Temple and Schur bounds for Ni₅Cu as a face-sharing double cubane

Site 1 is Cu²⁺ (s = 1/2); sites 2…6 are Ni²⁺ (s = 1). H = Σ J Sᵢ·Sⱼ over 11 bonds (model values, cm⁻¹):
J = 20 on 1–2, 1–3, 1–4, 1–5, 1–6
J = 12 on 2–5, 2–6, 3–4
J = 10 on 2–3, 2–4
J = −8 on 5–6
Bound E(S), the lowest energy of total spin S, and find the ground state's spin.

Bounds are rounded outwards (lower ones down, upper ones up), and the squared elements w and the terms of Schur's sum are rounded up. Errors and differences come from the printed numbers.

With S(…) summing spins, H is H₀ = 12 S₃·S₄ − 8 S₅·S₆ + 10 S₂·S(3,4,5,6) + 20 S₁·S(2…6) plus V = 2 S₂·S₅ + 2 S₂·S₆. If S(3,4), S(5,6), S(3,4,5,6) and S(2…6) have spins a, b, c and d, H₀ has Kambe's levels ε = 6 a(a+1) − 4 b(b+1) − 5 c(c+1) − 5 d(d+1) + 10 S(S+1) − 25.5. Piece by piece,
  2 S₂·S(5,6) ≥ −2×1×(2 + 1) = −6
So V ≥ −6.

By Weyl, a sector's nth level is at least its nth ε − 6; ρ is this bound for n = 2. Its first Kambe state has ⟨H⟩ = η ≥ E, where each bond of V adds J × projection factors × the dot product of the groups it joins. V's squared elements w to other states follow from 6j symbols, and only nonzero ones are listed. Temple gives E ≥ η − Σw/(ρ − η) if η < ρ. The Schur complement gives E ≥ L if L < ρ and Σ w/(ε − 6 − L) ≤ η − L.

S = 3/2, 30 multiplets: (a, b, c, d) = (1, 2, 3, 2) at ε = −90, (0, 2, 2, 2) at −72, (2, 2, 3, 2) at −66, (1, 2, 2, 2) at −60, …
  η = −90 + 2×(1/3)×(−4) + 2×(1/3)×(−4) = −286/3, between −95.33334 and −95.33333, and ρ = −78.
  To (1, 2, 2, 2) at −60: w = (2 + 2)²×7/45 < 2.489
  Temple: E ≥ −95.33334 − 2.489/17.33333 ≥ −95.4770.
  Schur: L = −95.418 works, as 2.489/29.418 ≤ 0.08461 ≤ 0.08466.

S = 5/2, 25 multiplets: (a, b, c, d) = (2, 2, 4, 3) at ε = −86, (1, 2, 3, 3) at −70, (0, 2, 2, 3) at −52, (2, 2, 3, 3) at −46, …
  η = −86 + 2×(1/4)×(−5) + 2×(1/4)×(−5) = −91, and ρ = −76.
  To (2, 2, 3, 3) at −46: w = (2 + 2)²×27/112 < 3.858
  Temple: E ≥ −91 − 3.858/15 ≥ −91.2572.
  Schur: L = −91.0987 works, as 3.858/39.0987 ≤ 0.09868 ≤ 0.0987.

Diagonalization certifies −95.407302 ≤ E(3/2) ≤ −95.407301. Errors from that upper end, relative to η − E ≈ −95.33333 + 95.407301 = 0.073971, with Schur and Ritz keeping the lowest Kambe states exactly:
  Weyl: ≥ −96 (801%)
  Temple: ≥ −95.4770 (94%)
  1 to 3 states: ≥ −95.418 (14%), ≤ −95.33333 (100%)
  5 states: ≥ −95.407339 (0.051%), ≤ −95.40709 (0.29%)
  9 states: ≥ −95.407302 (<0.01%), ≤ −95.407301 (<0.01%)
Second-order perturbation theory, −95.33333 − 2.489/30 ≈ −95.4163, is too low by 12% of η − E.

For other spins Weyl gives E(1/2) ≥ −88 from (0, 2, 2, 1), E(7/2) ≥ −62 from (2, 2, 4, 4), E(9/2) ≥ −22 from (2, 2, 4, 5), and no less for the rest. So S = 3/2 is lowest, by between −91.0987 + 95.407301 = 4.308601 and −91 + 95.407302 = 4.407302 cm⁻¹.